Sturmian bounds for He₂H₂⁵⁺ as a disphenoid

Nuclei 1,2 (charge 1) are at height z = 2, 2 from the z axis, at azimuths 0° and 180°; nuclei 3,4 (charge 2) are at height z = −2, 2 from the z axis, at azimuths 90° and 270°. They are held fixed. An electron in ℝ³, at distances r₁, …, r₄ from them, has H = −½Δ − 1/r₁ − 1/r₂ − 2/r₃ − 2/r₄ in atomic units. We enclose its ground energy E.

Bounds are rounded outwards (lower ones down, upper ones up), and the ratios Mv/v up for E's lower bound and down for its upper one. Gaps and percentages of −E come from the printed bounds.

The point group C₂v makes the sites within {1,2} and {3,4} equivalent. The table gives the distances Rᵢⱼ, the potential of the other charges Zⱼ, and ⟨H⟩ (rounded up) in each nucleus's own 1s orbital. Distances, overlaps and matrices are shown rounded, but used unrounded.
site | to 1 | to 2 | to 3 | to 4 | Σ Zⱼ/Rᵢⱼ | 1s energy
1 | 0 | 4 | 4.90 | 4.90 | 1.07 | −1.56
3 | 4.90 | 4.90 | 0 | 4 | 0.908 | −2.90
Site 3 gives E ≤ −2.90, and merging all 6 units of charge gives E ≥ −18.

In the inner product of −½Δ + k²/2, k/rᵢ = Σₙ Pᵢₙ/n, where Pᵢₙ projects on the n² Sturmians of shell n about site i (hydrogen orbitals, all with exponent k). So H ≥ −k²/2 exactly when K = Σ ZᵢPᵢₙ/n is at most k (Birman–Schwinger). Past shell N, replacing 1/n by 1/(N+1) raises K and gives a lower bound on E, while replacing it by 0 gives an upper bound. As Σₙ Pᵢₙ = 1, either leaves a finite matrix.

For N = 1, K ≤ 3 + ½Σ ZᵢPᵢ₁, and that sum's nonzero eigenvalues are those of Mᵢⱼ = S(Rᵢⱼ)Zⱼ, with the overlap S(R) = (1+kR)e^(−kR). For a positive v, the top one lies between the least and greatest (Mv)ᵢ/vᵢ (Collatz–Wielandt). At k = 4.1, S(4) = 1.3×10⁻⁶ and the rest are under 0.0005. With v = 1 the greatest ratio is 2.001. So K ≤ 3 + 2.001/2 ≤ 4.1, and E ≥ −8.405.
For the upper bound, K ≥ Σ ZᵢPᵢ₁. At k = 1.98, S(4) = 0.0032 and S(4.90) = 0.00066. With v = 1 on {3,4} alone the least ratio is 2.006. So K reaches 2.006 ≥ 1.98, and E ≤ −1.9602.

More shells, with k tuned, give these bounds in interval arithmetic. Only functions invariant under C₂v are needed, as the ground state is positive.
N | functions | tail 6/(N+1) | lower | upper | gap/(−E) | time
1 | 2 | 3 | −8.01 | −2.01 | 208% | 10 ms
2 | 8 | 2 | −5.56 | −2.01 | 123% | 8 ms
3 | 20 | 3/2 | −4.51 | −2.03 | 86% | 8 ms
4 | 40 | 6/5 | −3.93 | −2.14 | 62% | 10 ms
6 | 112 | 6/7 | −3.34 | −2.47 | 30% | 30 ms
8 | 240 | 2/3 | −3.12 | −2.68 | 15% | 70 ms
12 | 728 | 6/13 | −2.99 | −2.83 | 5.6% | 0.6 s
16 | 1632 | 6/17 | −2.954 | −2.876 | 2.7% | 3.3 s
17 | 1938 | 1/3 | −2.949 | −2.882 | 2.3% | 7.1 s
From N = 8 to 17 the gap falls like N^−2.5. At N = 17 the printed upper bound still doesn't beat site 3's single orbital, −2.90. An uncertified Ritz calculation in 226 Gaussians gives −2.921.

A cut only misprices the weight beyond it. Here, uncertified, are the N = 17 trial state's weights ⟨Pᵢₙ⟩ in percent, the Gaussians' ⟨1/rᵢ⟩ = −∂E/∂Zᵢ, and the same derivative of the N = 2 lower bound.
site | n=1 | 2 | 3 | 4 | 5 | 6 | 7 | 8 | 9 | n>9 | ⟨1/rᵢ⟩ | at N=2
1 | <0.1 | <0.1 | 0.1 | 0.5 | 2.8 | 8.9 | 15.3 | 14.1 | 10.7 | 47.6 | 0.206 | 1.11
3 | 47.2 | 2.9 | 0.5 | 1.6 | 5.3 | 9.5 | 8.4 | 4.8 | 3.9 | 15.9 | 1.11 | 2.22
So ⟨−½Δ⟩ ≈ −2.921 + 2×0.206 + 4×1.11 ≈ 1.9. Cutting only some sites from 12 shells to 2 drops the lower bound from −2.990 to −4.126 for {1,2} (39% of −E) and −4.055 for {3,4} (37%).

Changing the charge of {3,4}, at N = 12:
charge | E
0.5 | [−1.0143, −1.0059]
1 | [−1.2742, −1.2651]
1.5 | [−1.968, −1.912]
2 | [−2.99, −2.83]
2.5 | [−4.31, −3.97]
3 | [−5.92, −5.33]
E is concave in it, with slope −2⟨1/r₃⟩. So the chords from 2 to 1.5 and 2.5 prove 0.86 ≤ ⟨1/r₃⟩ ≤ 1.48.